Two qubits with ZZ coupling, and one mode with anisotropic coupling

With Pauli matrices X, Y, Z and an untruncated oscillator a, in units of a's quantum,
H = Z₁ + Z₂ − 0.5Z₁Z₂ + a†a + [(X₁ + X₂ − 0.5i(Y₁ + Y₂))a† + h.c.].
Bound the ground energy E from below, by sums of squares and by constraints on the ground state's moments.

Bounds are rounded outwards (lower ones down, upper ones up). Gaps and percentages come from the printed numbers, unless stated otherwise.

H is real and commutes with Z₁Z₂(−1)^(a†a) and the relabelling (2 → 1, 1 → 2). A Ritz state with up to 20 quanta gives E ≤ −4.31276, which is S ≈ 1.81 below the uncoupled level at −2.500. Dropping the square A†A with A = X₁ + X₂ − 0.5i(Y₁ + Y₂) + a leaves −2.5 − 2X₁X₂ − 0.5(Y₁Y₂ + Z₁Z₂), so E ≥ −4.5000, a gap of 0.10 S.

Any other squares A†A may be dropped too, if what remains acts on the qubits alone. Letting A combine a, a† and qubit operators of the same symmetry gives −4.3540, closing 78% of that gap. Further terms in A, the best pair first, with the runners-up in brackets:
X₁X₂a and X₁X₂a†: −4.3475, 81% closed (in their place, the pair with Z₁Z₂a would reach about −4.3522 and that with Y₁Y₂a −4.3532).
Y₁Y₂a and Y₁Y₂a†: −4.3469, 82% closed (in their place, the pair with Z₁Z₂a would reach about −4.3469 and that with (Z₁a + Z₂a) −4.3474).
(i(X₁Y₂a + Y₁X₂a)) and (i(X₁Y₂a† + Y₁X₂a†)): −4.3150, 99% closed (in their place, the pair with (Z₁a + Z₂a) would reach about −4.3150 and that with Z₁Z₂a −4.3469).

Pruned and rounded, such a certificate is H = R + Σ Qᵢⱼvᵢ†vⱼ, with Q positive semidefinite and given by its lower triangle:
v = (X₁ + X₂, i(Y₁ + Y₂), X₁Z₂ + Z₁X₂, i(Y₁Z₂ + Z₁Y₂), a, a†),
Q = [1.009; −0.386, 0.343; 0.038, −0.209, 0.196; 0.032, 0.032, −0.043, 0.012; 0.978, −0.423, 0.085, 0.02, 0.961; 0.022, 0.077, −0.085, 0.02, 0, 0.039].
Expanding reproduces H's terms with oscillators, here up to adjoints and relabelling:
X₁a: 0.978 + 0.022 = 1
iY₁a: 0.423 + 0.077 = 0.5
a†a: 0.961 + 0.039 = 1
X₁Z₂a: 0.085 − 0.085 = 0
iY₁Z₂a: −0.02 + 0.02 = 0
What remains is R = −3.159 + 0.002(Z₁ + Z₂) − 1.206(X₁X₂ + Y₁Y₂) − 1.208Z₁Z₂, whose lowest eigenvalue gives E ≥ −4.371. This short version closes 69% of the first gap.

Allowing every A that is linear in the oscillator is the same as minimizing ⟨H⟩ over moments of degree 2 with all ⟨A†A⟩ ≥ 0, and gives −4.3150. An eigenstate also has ⟨[H, O]⟩ = 0, which that optimum violates. Of the most violated cases, these four gain most, with shares from unrounded bounds:
[H, iY₁a] = −0.5 − Z₁ − iY₁X₂ − 0.5Y₁Y₂ + 2X₁a − iY₁a − X₁Z₂a − 2(Z₁a² + Z₁a†a) has the mean −0.058. Imposed alone, it closes under 1% of what is left.
[H, X₁Z₂a] = −Z₂ + 0.5(X₁X₂ − Z₁Z₂) − iX₁Y₂ − iY₁a − X₁Z₂a + 2iY₁Z₂a − X₁X₂a² + X₁X₂a†a + Z₁Z₂a² − Z₁Z₂a†a − 2i(X₁Y₂a² + X₁Y₂a†a) has the mean 0.046. Imposed alone, it closes under 1% of what is left.
[H, X₁a] = −1 − 0.5Z₁ − X₁X₂ + 0.5iX₁Y₂ − X₁a + 2iY₁a − iY₁Z₂a + Z₁a² − Z₁a†a has the mean 0.036. Imposed alone, it closes under 1% of what is left.
[H, iY₁Z₂a] = −0.5Z₂ + 0.5iY₁X₂ + Y₁Y₂ − Z₁Z₂ − X₁a + 2X₁Z₂a − iY₁Z₂a − i(Y₁X₂a² − Y₁X₂a†a) + 2(Y₁Y₂a² + Y₁Y₂a†a − Z₁Z₂a² − Z₁Z₂a†a) has the mean −0.0053. Imposed alone, it closes under 1% of what is left.
A ground state has ⟨O†[H, O]⟩ ≥ 0 as well, since O cannot lower its energy. One case limits the fourth moment:
O = a²: ⟨2(X₁a†²a + X₂a†²a) − i(Y₁a†²a + Y₂a†²a) + 2a†²a²⟩ ≤ 0.

In the table O runs over the products whose commutator fits the degree, and ⟨Oᵢ†[H, Oⱼ]⟩ is a positive matrix.
constraints | moments | lower bound | gap/S | time
degree 2: squares | 19 | −4.3150 | 0.0012 | 10 ms
and [H, O] | 19 | −4.3149 | 0.0012 | 10 ms
and O†[H, O] | 19 | −4.3149 | 0.0012 | 30 ms
degree 4: squares alone | 44 | −4.3150 | 0.0012 | 30 ms
and O†[H, O] for O = a² | 44 | −4.3147 | 0.0011 | 20 ms
and [H, O] | 44 | −4.31368 | 5.1e-4 | 20 ms
and O†[H, O] | 44 | −4.31301* | 1.4e-4 | 70 ms
*Proved, but the solver was too inaccurate to tell whether these constraints give more.
Squares of degree 4 alone gain nothing, as their quartic terms cannot cancel. The solver's residuals are bounded with the ground state's ‖aᵏψ‖ ≤ 3ᵏ, which follows from taking those powers for O. Maximizing ⟨H⟩ under the last row's constraints gives E ≤ −4.31207 with no trial state.

With ⟨H⟩ held below the Ritz bound, the sixth row encloses these moments of the equal mixture of ground states:
moment | first row's optimum (uncertified) | proved
⟨Z₁⟩ | −0.262 | [−0.266, −0.262]
⟨Z₁Z₂⟩ | 0.122 | [0.123, 0.129]
⟨X₁a⟩ | −1.835 | [−1.837, −1.828]
⟨iY₁a⟩ | −0.040 | [−0.039, −0.033]
⟨a²⟩ | 3.631 | [3.62, 3.64]
⟨a†a⟩ | 3.690 | [3.66, 3.70]